Effective mass along ∇y from the ground state's density, in a base-centred monoclinic lattice with space group Cm

In the infinite continuum, H = −∇² + (∇²√ρ)/√ρ has ground state √ρ, where

ρ = 1 + 0.25 C₁ + 0.35 C₂ + 0.35 C₃
C₁ = cos x cos y
C₂ = cos z
C₃ = sin(x − z) cos y

The coordinates are the phases of the reciprocal basis vectors, in which ∇² = ∂x² + 0.5∂x∂z + 0.75∂y² + 2∂z². For small k along ∇y the lowest band is φ|k|². Bound φ = m/m*, which is also a mean-field condensate's superfluid fraction at this density.

Bounds are rounded outwards (lower ones down, upper ones up). Percentages come from the printed numbers.

For periodic u, the state √ρ exp(iκ(y + u)) has energy κ²J, where J = ⟨ρ|∇(y + u)|²⟩ is a mean over the cell. The best u is exact to order κ², so φ = min J/0.75. Subdividing the cell proves 0.17 ≤ ρ ≤ 1.83, so φ ≥ 0.17. By Cauchy–Schwarz, any conserved current also gives a lower bound. A uniform one gives φ ≥ 1/⟨1/ρ⟩ ≥ 0.86, and straight streamlines (Leggett) the mean of each line's harmonic mean, φ ≥ 0.94. At fixed y, ρ averages to 1, so no u(y) improves on φ ≤ 1.

Any u has a residual r = ∇·ρ∇(y + u), and correcting it would lower J by exactly ⟨r (−∇·ρ∇)⁻¹ r⟩. Replacing ρ there by its extremes puts the minimum between J − R/0.17 and J − R/1.83, where R = ⟨r (−∇²)⁻¹ r⟩. These eleven waves are needed, with −∇²f = tf:

wave | t | mean square
f₁ = cos x sin y | 1.75 | 1/4
f₂ = sin(x − z) sin y | 3.25 | 1/4
f₃ = sin x sin y | 1.75 | 1/4
f₄ = sin 2y | 3 | 1/2
f₅ = cos(x − z) sin y | 3.25 | 1/4
f₆ = cos(x + z) sin y | 4.25 | 1/4
f₇ = sin 2y sin z | 5 | 1/4
f₈ = cos 2x sin 2y | 7 | 1/4
f₉ = sin(2x − z) sin 2y | 8 | 1/4
f₁₀ = sin(x − 2z) sin y | 8.75 | 1/4
f₁₁ = cos(2x − 2z) sin 2y | 13 | 1/4

∇y·∇C₁ = −0.75 f₁, ∇y·∇C₂ = 0 and ∇y·∇C₃ = −0.75 f₂. So u = 0 has r = −0.1875 f₁ − 0.2625 f₂ and R = 0.1875²×(1/4)/1.75 + 0.2625²×(1/4)/3.25 ≈ 0.01032, giving 0.919 ≤ φ ≤ 0.993, which gains nothing from below. Next vary u in f₁ and f₂.

−∇·(C₁∇f₁) = (3/8) f₄ + (7/8) f₈
−∇·(C₂∇f₁) = (3/4) f₅ + f₆
−∇·(C₃∇f₁) = −(7/16) f₇ + (13/16) f₉
−∇·(C₁∇f₂) = −(13/16) f₇ + (19/16) f₉
−∇·(C₂∇f₂) = (3/4) f₃ + (5/2) f₁₀
−∇·(C₃∇f₂) = (3/8) f₄ − (13/8) f₁₁

With coefficients c₁ and c₂, J = 0.75 + 0.09375 c₁ + 0.13125 c₂ + 0.4375 c₁² + 0.8125 c₂². Near its minimum, u = −0.11 f₁ − 0.08 f₂ has J ≈ 0.73968 and
r = 0.005 f₁ − 0.0025 f₂ + 0.021 f₃ + 0.0208125 f₄ + 0.028875 f₅ + 0.0385 f₆ − 0.03309375 f₇ + 0.0240625 f₈ + 0.05503125 f₉ + 0.07 f₁₀ − 0.0455 f₁₁.
Then R ≈ 0.000640 (its largest parts being 22% from f₁₀, 15% from f₉ and 14% from f₆), so 0.9812 ≤ φ ≤ 0.9858. The best u has the symmetry of ∇y·∇ρ, and all such waves up to a cutoff give:

symmetrized waves in u | J/0.75 ≤ | φ ≥ | φ ≤ | width/(1 − φ) | time
5 with t ≤ 3.25 | 0.9860 | 0.9823 | 0.9857 | 23% | 0.9 ms
11 with t ≤ 7 | 0.9858 | 0.9832 | 0.9856 | 16% | 0.8 ms
27 with t ≤ 10.25 | 0.98536 | 0.98471 | 0.98530 | 4.0% | 0.8 ms
62 with t ≤ 19 | 0.985232 | 0.985125 | 0.985222 | 0.66% | 5 ms
139 with t ≤ 31.25 | 0.985210 | 0.985195 | 0.985209 | 0.095% | 2 ms
310 with t ≤ 53 | 0.9852064 | 0.9852051 | 0.9852063 | 0.0081% | 9 ms
472 with t ≤ 69.25 | 0.98520614 | 0.98520585 | 0.98520611 | 0.0018% | 23 ms

So 1.01501603 ≤ m*/m ≤ 1.01501631. Second order in ρ − 1 gives 1 − 0.01032/0.75, which is provably too high, by about 7.0% of 1 − φ. Along ∇x, φ lies in [0.9826, 0.9827], so that direction is heavier. Along ∇z, φ lies in [0.9174, 0.9175], so that direction is heavier.

Changing the modulation gives:

ρ | second order | certified φ
1 + 0.125 C₁ + 0.175 C₂ + 0.175 C₃ | 0.9966 | [0.9965, 0.9966]
1 + 0.35 C₂ + 0.35 C₃ | 0.9929 | [0.9925, 0.9926]
1 + 0.25 C₁ + 0.35 C₃ | 0.9862 | [0.9858, 0.9859]
1 + 0.25 C₁ + 0.35 C₂ | 0.9933 | [0.9930, 0.9931]